Band minimum with Rashba spin–orbit coupling and a Zeeman term, in a rectangular lattice with plane group p2gg

A spin-½ particle in the infinite plane has H = p² + p₁σy − p₂σx + 0.3 σz + V, where p₁ and p₂ are the components of −i∇ along ∇x and across it (on the side of ∇y), and

V = −1.5 C₁ + C₂
C₁ = cos x cos y
C₂ = sin x sin 2y

The coordinates are the phases bᵢ·r of the cell's reciprocal basis, so ∇² = ∂x² + 2∂y², with energies in units of ħ²b₁²/2m. Reciprocal vectors G = (h, j) have integer entries, and |G|² = h² + 2j². Bound its least energy E₁ over all Bloch vectors.

Bounds are rounded outwards (lower ones down, upper ones up), and squared distances are rounded up. Percentages come from the printed numbers.

Term by term V ≥ −(1.5×1 + 1×1) = −2.5, and subdividing the cell proves V ≥ v = −1.57. First bound E₀, the least energy of p² + V, whose eigenfunction is positive and so fully symmetric.

function | t = p² | mean square
f₁ = 1 | 0 | 1
f₂ = cos x cos y | 3 | 1/4
f₃ = cos 2x | 4 | 1/2
f₄ = sin 2x sin y | 6 | 1/4
f₅ = cos 2y | 8 | 1/2
f₆ = sin x sin 2y | 9 | 1/4
f₇ = cos 2x cos 2y | 12 | 1/4
f₈ = sin 2x sin 3y | 22 | 1/4

C₁f₁ = f₂
C₂f₁ = f₆
Vf₁ = −1.5 f₂ + f₆
C₁f₂ = (1/4) f₁ + (1/4) f₃ + (1/4) f₅ + (1/4) f₇
C₂f₂ = (1/4) f₄ + (1/4) f₈
Vf₂ = −0.375 f₁ − 0.375 f₃ + 0.25 f₄ − 0.375 f₅ − 0.375 f₇ + 0.25 f₈

Orthogonal to f₁ and f₂, p² + V ≥ t + v ≥ 4 − 1.57 = 2.43. So E = −0.218 is a lower bound if the Schur complement of p² + V − E on f₁ and f₂ is nonnegative. Each other function lowers that by at most the product of its couplings over t + v − E, which leaves [[a, b], [b, c]], with
a = 0.218 − 0.25/7.648 ≥ 0.1853
c = 0.8045 − 0.0703125/2.648 − 0.015625/4.648 − 0.0703125/6.648 − (9/256)/10.648 − 0.015625/20.648 ≥ 0.7599
b = −0.375
As a > 0 and ac ≥ b², E₀ ≥ −0.218. From above, f₁ + u f₂ has energy (−0.75 u + 0.75 u²)/(1 + 0.25 u²), and u = 0.47 gives E₀ ≤ −0.177. More functions give −0.2092 ≤ E₀ ≤ −0.2091.

Without V the least energy is min [p² − √(p² + 0.09)] = −0.34, so E₁ ≥ −1.910. Multiplying the minimizing spinor plane wave by that eigenfunction gives E₁ ≤ E₀ − 0.34 ≤ −0.549. Completing squares, H = (p₁ + 0.5σy)² + (p₂ − 0.5σx)² − 0.5 + 0.3σz + V. A gauge field, even a matrix one, can't bring the kinetic energy below that of the spinor's modulus, so this diamagnetic inequality gives E₁ ≥ E₀ − 0.5 − 0.3 ≥ −1.010. Or give a share s of p² to the spin terms and the rest to V, and add the two parts' least energies. These rows include the best of s = 0.1, 0.2, …, 0.9:

s | spin part ≥ | lattice part ≥ | E₁ ≥
0.3 | −0.861 | −0.291 | −1.152
0.5 | −0.545 | −0.389 | −0.934
0.7 | −0.421 | −0.567 | −0.988

V's symmetries, with the spin turned to match and time reversed for each reflection, leave 1/4 of the zone, a quadrilateral with corners Γ = (0, 0), X = (1/2, 0), Y = (0, 1/2) and S = (1/2, 1/2). Keep 130 spinor waves, and use H ≥ p² − |p| − 1.87 on the rest, with |p| ≥ |G| − max |k|, in a Schur complement at energy 0.8, to get a lower matrix. Cut the domain into cells, and let μ be the lower matrix's least eigenvalue at k, which is at most the lowest band there. For any point c, μ − |k − c|² is concave in k, so its least value at the corners bounds the whole cell. With rounded entries, eight triangles give E₁ ≥ −0.649:

corners | μ there | c | squared distance to c | least difference
Γ, (0, 1/4), (1/4, 1/4) | −0.574, −0.599, −0.598 | (0.12, 0.15) | 0.060, 0.035, 0.037 | −0.635
Γ, (1/4, 0), (1/4, 1/4) | −0.574, −0.594, −0.598 | (0.17, 0.13) | 0.063, 0.041, 0.036 | −0.637
(0, 1/4), Y, (1/4, 1/4) | −0.599, −0.565, −0.598 | (0.12, 0.34) | 0.031, 0.066, 0.034 | −0.632
(1/4, 0), X, (1/4, 1/4) | −0.594, −0.599, −0.598 | (0.38, 0.12) | 0.046, 0.044, 0.051 | −0.649
(1/4, 1/4), Y, S | −0.598, −0.565, −0.527 | (0.21, 0.39) | 0.041, 0.069, 0.109 | −0.639
(1/4, 1/4), (3/8, 1/8), (1/2, 1/4) | −0.598, −0.602, −0.577 | (0.33, 0.19) | 0.014, 0.011, 0.037 | −0.614
(1/4, 1/4), (1/2, 1/4), S | −0.598, −0.577, −0.527 | (0.33, 0.33) | 0.020, 0.042, 0.087 | −0.619
(3/8, 1/8), X, (1/2, 1/4) | −0.602, −0.599, −0.577 | (0.5, 0.1) | 0.017, 0.020, 0.045 | −0.622

Ritz's value at (13/32, 0), found by the bisection below, gives E₁ ≤ −0.603275. The slack is the distance to the best upper bound, as a share of E₀ − E₁ ≈ 0.394. Now bisect the worst cell repeatedly, each half keeping its parent's bound if that is better. Here the corner values and distances aren't rounded.

method | E₁ ≥ | slack | time
diamagnetic | −1.010 | 103% | –
sharing, s = 0.5 | −0.934 | 84% | –
two triangles | −0.741 | 35% | 36 ms
eight triangles | −0.646 | 11% | 0.2 s
30 triangles | −0.6100 | 1.7% | 0.8 s
120 triangles | −0.603338 | 0.016% | 3.2 s

So −0.603338 ≤ E₁ ≤ −0.603275. At Γ the band is at least −0.574, so the minimum isn't there. The spin terms gain between 1.15 and 1.16 times what they do without V. At other couplings:

spin–orbit terms times | E₀ − E₁ | without V | a near-best k
0.5 | [0.313, 0.314] | 0.300 | (0, 0)
1 | [0.394, 0.395] | 0.340 | (0.41, 0)
1.5 | [0.765, 0.766] | 0.603 | (0, 0.31)